Contact forces on a line: energy bounds for AAAABC with masses 1 : 1 : 2

Particles on a continuous line, at zero total momentum, have H = Σpᵢ²/2mᵢ − Σgᵢⱼ δ(xᵢ − xⱼ), with ħ = 1, masses m_A = 1, m_B = 1 and m_C = 2, and couplings g_AA = 0, g_AB = 3, g_AC = 1 and g_BC = 1. Like particles are bosons. Bound the bottom E of the spectrum of AAAABC, and test its stability.

Bounds given as decimals are rounded outwards (lower ones down, upper ones up), and decimal values of ε down. Percentages come from the printed numbers.

Pairs. If the kinetic energy is shared out as Σaᵢⱼpᵢⱼ², with pᵢⱼ conjugate to xᵢ − xⱼ, each attractive pair contributes at least −g²/4a. With μ the reduced mass, the naive a = 1/(10μ) drops the pairs' overall motion, and Hall and Post's a = (mᵢ + mⱼ)/(2μΣm) does not. Their optimized version also mixes spectators' momenta into each pᵢⱼ (particles are numbered alphabetically). Percentages are gaps to the best upper bound, relative to its size.
The attractive pairs AB, AC and BC get a = (1/5, 3/20, 3/20) and E ≥ 4 × (−45/4) + 4 × (−5/3) − 5/3 = −160/3 (256%), or a = (2/7, 9/28, 9/28) and E ≥ 4 × (−63/8) + 4 × (−7/9) − 7/9 = −637/18 (136%). With p₁₅ = (p₁ − p₅)/2 − (75/316)(p₂ + p₃ + p₄) − (49/316)p₆, p₁₆ = (p₁ − p₆)/2 − (53/360)(p₂ + p₃ + p₄) − (3/40)p₅ and p₅₆ = (p₅ − p₆)/2 + (11/131)(p₁ + p₂ + p₃ + p₄), the shares can be a = (0.7237, 0.2541, 0.2219), rounded down, and E ≥ −17.50 (17%).

Orderings. Cut space into the orderings of the particles, and split each contact's g into shares y and y′ for the two orderings that meet there. In one ordering, give the particles numbers u that step up by y from left to right. Completing the squares |∂ᵢΨ + 2mᵢuᵢΨ|², with Σmu shifted to 0, absorbs those shares and leaves the energy ε = −2[Σmu² − (Σmu)²/Σm], so E ≥ min ε. One choice is y = g/2. Another is Barta's, 2mᵢuᵢ = −∂ᵢ ln ψ for ψ = exp(−Σκᵢⱼ|xᵢ − xⱼ|) with κ = μg, and then ε is ψ's local energy. Mirror images are counted together.
Here κ = 0 (AA), 3/2 (AB), 2/3 (AC) and 2/3 (BC).
ordering | ε for y = g/2 | 2mu from ψ | its ε
AAAABC | −83/7 | −13/6, −13/6, −13/6, −13/6, 16/3, 10/3 | −475/18
AAAACB | −13/7 | −13/6, −13/6, −13/6, −13/6, 2, 20/3 | −587/18
AAABAC | −236/7 | −13/6, −13/6, −13/6, 7/3, 5/6, 10/3 | −116/9
AAABCA | −103/7 | −13/6, −13/6, −13/6, 7/3, 2, 13/6 | −118/9
AAACAB | −68/7 | −13/6, −13/6, −13/6, 2/3, −5/6, 20/3 | −535/18
AAACBA | −68/7 | −13/6, −13/6, −13/6, 2/3, 11/3, 13/6 | −146/9
AABAAC | −206/7 | −13/6, −13/6, −2/3, 5/6, 5/6, 10/3 | −151/18
AABACA | −244/7 | −13/6, −13/6, −2/3, 5/6, 2, 13/6 | −155/18
AABCAA | −14 | −13/6, −13/6, −2/3, 2/3, 13/6, 13/6 | −175/18
AACAAB | −62/7 | −13/6, −13/6, −2/3, −5/6, −5/6, 20/3 | −499/18
AACABA | −188/7 | −13/6, −13/6, −2/3, −5/6, 11/3, 13/6 | −128/9
ABAAAC | −20 | −13/6, −11/3, 5/6, 5/6, 5/6, 10/3 | −116/9
ABAACA | −166/7 | −13/6, −11/3, 5/6, 5/6, 2, 13/6 | −118/9
ACAAAB | −52/7 | −13/6, −2, −5/6, −5/6, −5/6, 20/3 | −479/18
BAAAAC | −38/7 | −20/3, 5/6, 5/6, 5/6, 5/6, 10/3 | −475/18
Halving is limited by AABACA, where u = (0, 0, 3/2, 3, 7/2, 4) and E ≥ −2[207/4 − (31/2)²/7] = −244/7 (133%). Barta's choice is limited by AAAACB, and gives E ≥ −587/18 (118%).

Best shares. Maximizing min ε, with y + y′ ≥ g at each contact, is a convex problem, whose solution is rounded here. The last column compares its multipliers with the orderings' probabilities in the best one-term trial state, each rounded so that they add up to 1.
ordering | y | ε | probability
AAAABC | 0, 0, 0, 2.61, −0.81 | −15.57 | 0.051 / 0.041
AAAACB | 0, 0, 0, 1.21, 1.81 | −15.65 | 0.042 / 0.027
AAABAC | 0, 0, 1.74, 0.39, 0.14 | −15.54 | 0.059 / 0.065
AAABCA | 0, 0, 1.97, −0.17, 0.86 | −15.53 | 0.085 / 0.092
AAACAB | 0, 0, 0.92, −0.21, 2.5 | −15.53 | 0.057 / 0.037
AAACBA | 0, 0, 1.11, 1.17, 0.5 | −15.64 | 0.078 / 0.078
AABAAC | 0, 0.96, 1.26, 0, 0.28 | −15.66 | 0.061 / 0.076
AABACA | 0, 1.11, 1.03, 0.01, 0.72 | −15.57 | 0.089 / 0.109
AABCAA | 0, 1.26, 0.5, 0.99, 0 | −15.63 | 0.094 / 0.109
AACAAB | 0, 0.7, 0.08, 0, 2.59 | −15.66 | 0.063 / 0.043
AACABA | 0, 0.84, −0.11, 1.74, 0.41 | −15.48 | 0.088 / 0.092
ABAAAC | 0.22, 2.04, 0, 0, 0.39 | −15.61 | 0.055 / 0.065
ABAACA | 0.32, 1.89, 0, 0.16, 0.61 | −15.62 | 0.082 / 0.092
ACAAAB | 0.5, 0.3, 0, 0, 2.68 | −15.54 | 0.058 / 0.043
BAAAAC | 2.78, 0, 0, 0, 0.5 | −15.56 | 0.038 / 0.031
So E ≥ −15.66, and with six decimals in y, E ≥ −15.58 (4.1%, 0.1 s).

Upper bounds. The state exp(−Σ c × gap between neighbours) is continuous if each rate c depends only on the two groups that the gap separates, and an ordering then has weight Π1/c, as does its mirror image.
Barta's ψ has c = 13/6 (A|AAABC), 20/3 (B|AAAAC), 10/3 (C|AAAAB), 13/3 (AA|AABC), 35/6 (AB|AAAC), 25/6 (AC|AAAB), 26/3 (BC|AAAA), 13/2 (AAA|ABC) and 5 (AAB|AAC), and the weighted mean of its ε gives E ≤ −14.26. Rates (2.6, 5.5, 3.7, 4.9, 5.8, 4.9, 7.8, 6.6, 5.6) give −14.86, and a sum of six such terms gives −14.97 (8.3 s).

Result. The same method bounds the fragments, whose energies are the break-up thresholds. For the whole cluster, −15.58 ≤ E ≤ −14.97. The thresholds obey E(AAABC) ≥ −11.32, E(AAAAB) ≥ −10.51, E(AAAB) + E(AC) ≥ −7.93 and E(AABC) + E(AA) ≥ −7.28, and the rest are no lower than the last, so AAAABC is stable by at least 3.6.